Three-index conditions on a few orbitals: 1,2-azaborine (C₄H₆BN), (8e, 8o)

The model geometry is planar Cs, with these bond lengths in Å: B–N 1.42; B–C4 1.51; C1–N 1.35; C1–C2 1.36; C2–C3 1.41; C3–C4 1.36; B–H1 1.17; N–H2 1.01; C1–H3 1.08; C2–H4 1.08; C3–H5 1.08; C4–H6 1.08. Angles: C4–B–N 115°, C1–N–B 123°, C3–C4–B 119°, H1–B–N 119°, H2–N–B 121°, H6–C4–B 123°, H3–C1–N 118°, H5–C3–C4 121°, H4–C2–C1 120°. H is the Coulomb Hamiltonian of 8 electrons in the 8 natural orbitals of a ¹A′ CASSCF/6-31G solution, with 17 inner orbitals (17 a′) kept full. This finite model is defined by its integrals in double precision, and its lower bounds say nothing about the continuum.

Orbitals (Cs labels; main atomic weights):
1 (a′): σ(C3–H5); H5 1s 44%, C3 2p 41%
2 (a″): π(B–N, C1–N); N 2p 64%, B 2p 15%
3 (a″): π(C–C); C2 2p 40%, C3 2p 32%
4 (a″): π(C–C, B–C); C4 2p 36%, C1 2p 29%, C3 2p 13%
5 (a″): π*(C–N, C–C); C1 2p 34%, C4 2p 30%, C3 2p 17%
6 (a″): π*(C1–C2, C2–C3); C2 2p 38%, C3 2p 34%
7 (a″): π*(B–N, B–C4); B 2p 54%, N 2p 14%, non-valence 16%
8 (a′): σ*(C3–H5); H5 1s 54%, C3 2p 26%

The determinant Φ with occupations |22220000⟩ lies at −234.0472 hartree. E is H's lowest singlet eigenvalue, in millihartree (mEh) from there, and −E will be called the correlation energy. On which orbitals must T1 and T2′ be imposed to mend the DQG lower bound?

Energy bounds are rounded outwards (lower ones down, upper ones up). The gaps and percentages that follow come from the printed numbers.

⟨H⟩ is linear in the one- and two-electron density matrices (the moments), so its minimum under conditions that every state obeys is a lower bound, here certified in interval arithmetic. The minimizing moments are called the optimum. With annihilators a, occupations n = a†a and their total N, ⟨B†B⟩ ≥ 0 for any linear combination B of monomials aa (D), a†a† (Q) or a†a (G). For aaa (T1) or a†aa (T2), the three-electron terms cancel in ⟨B†B + BB†⟩ ≥ 0. T2′ is ⟨B†B + CC†⟩ ≥ 0, where C is of type a†aa and B adds single annihilators to it. The moments are spin-invariant, and obey the sum rules ⟨X(N − 8)⟩ = ⟨XS_z⟩ = 0 for X = 1 or a†a.

Full CI (924 ¹A′ functions) gives a state Ψ with the leading weights |22220000⟩ 0.899, |22111100⟩ 0.026, |22202000⟩ 0.025, |22020200⟩ 0.0084, |02220002⟩ 0.0074, |20220020⟩ 0.0041 and occupations 1.981, 1.972, 1.937, 1.902, 0.104, 0.061, 0.024, 0.019. Ψ proves E ≤ −86.914 and is numerically exact, so a lower bound's gap to that is its own slack. DQG gives E ≥ −98.85 in 0.6 s, a gap of 11.936 mEh, or 14% of the correlation energy.

Restricted to k orbitals, T1 and T2′ are matrices with one row for each operator, or k(2k² − k + 1) spin-adapted rows. The DQG optimum, with (uncertified) occupations 1.979, 1.964, 1.929, 1.893, 0.113, 0.070, 0.031, 0.021, violates them by over 10⁻⁵ on 15 of the 28 pairs, 53 of the 56 triples and 70 of the 70 quadruples of orbitals. An eigenvalue is the least value of a condition's mean square over B with coefficients of norm 1. Each line below adds the conditions on one of the most violated sets to DQG, or on all sets of a size at once, as separate matrices.
orbitals | rows | lowest eigenvalue | E ≥ | DQG gap closed
{3,6} | 14 | −0.0039 | −98.77 | 0.7%
{6,7} | 14 | −0.0028 | −98.81 | 0.3%
{3,5,6} | 48 | −0.0077 | −98.38 | 3.9%
{2,3,6} | 48 | −0.0075 | −98.53 | 2.7%
{3,4,6} | 48 | −0.0062 | −98.60 | 2.1%
{3,4,5,6} | 116 | −0.0097 | −97.89 | 8.0%
{2,3,6,7} | 116 | −0.0094 | −97.94 | 7.6%
{2,4,5,6} | 116 | −0.0092 | −97.87 | 8.2%
{3,5,6,7} | 116 | −0.0091 | −97.57 | 11%
all pairs | 392 | – | −98.51 | 2.8%
all triples | 2688 | – | −97.34 | 13%
all quadruples | 8120 | – | −94.56 | 36%

Now grow the best of those quadruples, 3 [π(C–C)], 5 [π*(C–N, C–C)], 6 [π*(C1–C2, C2–C3)] and 7 [π*(B–N, B–C4)], by adding each time the orbital that exposes the lowest eigenvalue. The DQG optimum violates T1 on the set. Take B₁ = a₆↑a₅↑a₃↓ and B₂ = a₆↓a₅↑a₃↑ (braces are anticommutators).
rounded mean of | Ψ | DQG
{B₁†, B₁} = n₃↓n₅↑n₆↑ + (1−n₃↓)(1−n₅↑)(1−n₆↑) = 1 − n₃↓ − n₅↑ − n₆↑ + n₃↓n₅↑ + n₃↓n₆↑ + n₅↑n₆↑ | 0.0074 | 0.0068
{B₂†, B₂} = n₃↑n₅↑n₆↓ + (1−n₃↑)(1−n₅↑)(1−n₆↓) | 0.0082 | 0.0016
{B₁†, B₂} = [n₅↑ + (1−n₅↑)]a†₃↓a†₆↑a₆↓a₃↑ = a†₃↓a†₆↑a₆↓a₃↑ | 0.0044 | 0.0049
In the last column the cross term's size exceeds the Cauchy–Schwarz limit √(0.0068×0.0016) = 0.0033. For B = B₁ − 2B₂, ⟨B†B + BB†⟩ = 0.0068 + 4×0.0016 − 4×0.0049 = −0.0064, against 0.0226 in Ψ.
The DQG optimum violates T2′ on the set. Take B₁ = a†₆↓a₆↑a₅↑ and B₂ = a†₃↓a₅↑a₃↑.
rounded mean of | Ψ | DQG
{B₁†, B₁} = n₅↑n₆↑(1−n₆↓) + (1−n₅↑)(1−n₆↑)n₆↓ = n₆↓ + n₅↑n₆↑ − n₅↑n₆↓ − n₆↑n₆↓ | 0.0065 | 0.0046
{B₂†, B₂} = n₃↑(1−n₃↓)n₅↑ + (1−n₃↑)n₃↓(1−n₅↑) | 0.0083 | 0.0013
{B₁†, B₂} = −[n₅↑ + (1−n₅↑)]a†₃↓a†₆↑a₆↓a₃↑ = −a†₃↓a†₆↑a₆↓a₃↑ | −0.0044 | −0.0049
In the last column the cross term's size exceeds the Cauchy–Schwarz limit √(0.0046×0.0013) = 0.0024. For B = B₁ + B₂, ⟨B†B + BB†⟩ = 0.0046 + 0.0013 − 2×0.0049 = −0.0039, against 0.0060 in Ψ. With 116 rows on {3,5,6,7} (0.6 s), E ≥ −97.57: 11% of the DQG gap is closed.

Adding orbital 1, 2, 4 or 8 would expose an eigenvalue of −0.0040, −0.0064, −0.0086 or −0.0027, so 4 [π(C–C, B–C)] is next. The previous optimum violates T1 on the enlarged set. Take B₁ = a₇↓a₆↑a₅↑, B₂ = a₆↑a₄↓a₄↑ and B₃ = a₆↑a₃↓a₃↑.
rounded mean of | Ψ | optimum
{B₁†, B₁} = n₅↑n₆↑n₇↓ + (1−n₅↑)(1−n₆↑)(1−n₇↓) = 1 − n₅↑ − n₆↑ − n₇↓ + n₅↑n₆↑ + n₅↑n₇↓ + n₆↑n₇↓ | 0.9146 | 0.9213
{B₂†, B₂} = n₄↑n₄↓n₆↑ + (1−n₄↑)(1−n₄↓)(1−n₆↑) | 0.0374 | 0.0390
{B₃†, B₃} = n₃↑n₃↓n₆↑ + (1−n₃↑)(1−n₃↓)(1−n₆↑) | 0.0100 | 0.0078
{B₁†, B₂} = −[n₆↑ + (1−n₆↑)]a†₅↑a†₇↓a₄↓a₄↑ = −a†₅↑a†₇↓a₄↓a₄↑ | −0.0231 | −0.0259
{B₁†, B₃} = −[n₆↑ + (1−n₆↑)]a†₅↑a†₇↓a₃↓a₃↑ = −a†₅↑a†₇↓a₃↓a₃↑ | 0.0062 | 0.0123
{B₂†, B₃} = [n₆↑ + (1−n₆↑)]a†₄↑a†₄↓a₃↓a₃↑ = a†₄↑a†₄↓a₃↓a₃↑ | 0.0153 | 0.0176
For B = B₁ + 11B₂ − 23B₃, the last column gives ⟨B†B + BB†⟩ = 0.9213 + 121×0.0390 + 529×0.0078 − 22×0.0259 − 46×0.0123 − 506×0.0176 = −0.2747, against 2.1948 in Ψ.
The previous optimum violates T2′ on the enlarged set. Take B₁ = a†₅↓a₇↑a₄↑, B₂ = a†₇↓a₅↑a₃↑, B₃ = a†₆↓a₇↑a₄↑ and B₄ = a†₇↓a₇↑a₄↑, with {B₁†, B₂} = {B₂†, B₃} = 0.
rounded mean of | Ψ | optimum
{B₁†, B₁} = n₄↑(1−n₅↓)n₇↑ + (1−n₄↑)n₅↓(1−n₇↑) = n₅↓ − n₄↑n₅↓ + n₄↑n₇↑ − n₅↓n₇↑ | 0.0429 | 0.0393
{B₂†, B₂} = n₃↑n₅↑(1−n₇↓) + (1−n₃↑)(1−n₅↑)n₇↓ | 0.0326 | 0.0281
{B₃†, B₃} = n₄↑(1−n₆↓)n₇↑ + (1−n₄↑)n₆↓(1−n₇↑) | 0.0165 | 0.0127
{B₄†, B₄} = n₄↑n₇↑(1−n₇↓) + (1−n₄↑)(1−n₇↑)n₇↓ | 0.0043 | 0.0024
{B₁†, B₃} = −[n₄↑n₇↑ − (1−n₄↑)(1−n₇↑)]a†₆↓a₅↓ = (1 − n₄↑ − n₇↑)a†₆↓a₅↓ | −0.0026 | −0.0021
{B₁†, B₄} = −[n₄↑n₇↑ − (1−n₄↑)(1−n₇↑)]a†₇↓a₅↓ = (1 − n₄↑ − n₇↑)a†₇↓a₅↓ | −0.0081 | −0.0072
{B₂†, B₄} = [(1−n₇↓) + n₇↓]a†₃↑a†₅↑a₇↑a₄↑ = a†₃↑a†₅↑a₇↑a₄↑ | 0.0038 | 0.0057
{B₃†, B₄} = −[n₄↑n₇↑ − (1−n₄↑)(1−n₇↑)]a†₇↓a₆↓ = (1 − n₄↑ − n₇↑)a†₇↓a₆↓ | −0.0025 | −0.0038
For B = B₁ − B₂ + B₃ + 4B₄, the last column gives ⟨B†B + BB†⟩ = 0.0393 + 0.0281 + 0.0127 + 16×0.0024 − 2×0.0021 − 8×0.0072 − 8×0.0057 − 8×0.0038 = −0.0193, against 0.0404 in Ψ. With 230 rows on {3,4,5,6,7} (0.9 s), E ≥ −96.01: 24% of the DQG gap is closed.

Adding orbital 1, 2 or 8 would expose an eigenvalue of −0.0047, −0.011 or −0.0033, so 2 [π(B–N, C1–N)] is next. The previous optimum violates T1 on the enlarged set. Take B₁ = a₇↑a₆↑a₄↑ and B₂ = a₇↑a₅↑a₂↑.
rounded mean of | Ψ | optimum
{B₁†, B₁} = n₄↑n₆↑n₇↑ + (1−n₄↑)(1−n₆↑)(1−n₇↑) = 1 − n₄↑ − n₆↑ − n₇↑ + n₄↑n₆↑ + n₄↑n₇↑ + n₆↑n₇↑ | 0.0300 | 0.0308
{B₂†, B₂} = n₂↑n₅↑n₇↑ + (1−n₂↑)(1−n₅↑)(1−n₇↑) | 0.0020 | 0.0008
{B₁†, B₂} = [n₇↑ + (1−n₇↑)]a†₄↑a†₆↑a₅↑a₂↑ = a†₄↑a†₆↑a₅↑a₂↑ | −0.0061 | −0.0090
In the last column the cross term's size exceeds the Cauchy–Schwarz limit √(0.0308×0.0008) = 0.0050. For B = B₁ + 3B₂, ⟨B†B + BB†⟩ = 0.0308 + 9×0.0008 − 6×0.0090 = −0.0160, against 0.0114 in Ψ.
The previous optimum violates T2′ on the enlarged set. Take B₁ = a†₃↓a₄↑a₂↑, B₂ = a†₂↓a₄↑a₃↑, B₃ = a†₃↓a₄↑a₃↑ and B₄ = a†₆↓a₆↑a₄↑.
rounded mean of | Ψ | optimum
{B₁†, B₁} = n₂↑(1−n₃↓)n₄↑ + (1−n₂↑)n₃↓(1−n₄↑) = n₃↓ − n₂↑n₃↓ + n₂↑n₄↑ − n₃↓n₄↑ | 0.0169 | 0.0167
{B₂†, B₂} = (1−n₂↓)n₃↑n₄↑ + n₂↓(1−n₃↑)(1−n₄↑) | 0.0124 | 0.0112
{B₃†, B₃} = n₃↑(1−n₃↓)n₄↑ + (1−n₃↑)n₃↓(1−n₄↑) | 0.0082 | 0.0080
{B₄†, B₄} = n₄↑n₆↑(1−n₆↓) + (1−n₄↑)(1−n₆↑)n₆↓ | 0.0076 | 0.0039
{B₁†, B₂} = −[n₄↑ + (1−n₄↑)]a†₂↑a†₂↓a₃↓a₃↑ = −a†₂↑a†₂↓a₃↓a₃↑ | −0.0046 | −0.0066
{B₁†, B₃} = [(1−n₃↓)n₄↑ − n₃↓(1−n₄↑)]a†₂↑a₃↑ = −(n₃↓ − n₄↑)a†₂↑a₃↑ | −0.0016 | −0.0034
{B₁†, B₄} = −[n₄↑ + (1−n₄↑)]a†₂↑a†₆↓a₆↑a₃↓ = −a†₂↑a†₆↓a₆↑a₃↓ | −0.0009 | −0.0013
{B₂†, B₃} = −[n₃↑n₄↑ − (1−n₃↑)(1−n₄↑)]a†₃↓a₂↓ = (1 − n₃↑ − n₄↑)a†₃↓a₂↓ | −0.0042 | −0.0057
{B₂†, B₄} = −[n₄↑ + (1−n₄↑)]a†₃↑a†₆↓a₆↑a₂↓ = −a†₃↑a†₆↓a₆↑a₂↓ | −0.0009 | −0.0013
{B₃†, B₄} = −[n₄↑ + (1−n₄↑)]a†₃↑a†₆↓a₆↑a₃↓ = −a†₃↑a†₆↓a₆↑a₃↓ | −0.0044 | −0.0039
For B = B₁ + 2B₂ + 2B₃ + 2B₄, the last column gives ⟨B†B + BB†⟩ = 0.0167 + 4×0.0112 + 4×0.0080 + 4×0.0039 − 4×0.0066 − 4×0.0034 − 4×0.0013 − 8×0.0057 − 8×0.0013 − 8×0.0039 = −0.0233, against 0.0253 in Ψ. With 402 rows on {2,3,4,5,6,7} (2.4 s), E ≥ −90.63: 69% of the DQG gap is closed.

Adding orbital 1 or 8 would expose an eigenvalue of −0.0036 or −0.0037, so 8 [σ*(C3–H5)] is next. With 644 rows on {2,3,4,5,6,7,8} (3.2 s), E ≥ −89.87: 75% of the DQG gap is closed.

Orbital 1 [σ(C3–H5)] comes last. With 968 rows on {1,2,3,4,5,6,7,8} (6.6 s), E ≥ −87.199: 98% of the DQG gap is closed, and 0.285 mEh (0.33% of the correlation energy) is left.

Leaving one orbital out loses part of the full gain, from DQG to T1 and T2′ on all orbitals:
orbital | occupation in Ψ | E ≥ | share of the full gain lost
1 [σ(C3–H5)] | 1.981 | −89.87 | 23%
2 [π(B–N, C1–N)] | 1.972 | −92.76 | 48%
3 [π(C–C)] | 1.937 | −93.86 | 57%
4 [π(C–C, B–C)] | 1.902 | −93.05 | 50%
5 [π*(C–N, C–C)] | 0.104 | −93.50 | 54%
6 [π*(C1–C2, C2–C3)] | 0.061 | −93.79 | 57%
7 [π*(B–N, B–C4)] | 0.024 | −91.70 | 39%
8 [σ*(C3–H5)] | 0.019 | −89.61 | 21%

So 6 of the 8 orbitals, with 42% of the rows, bring 71% of what all 8 gain.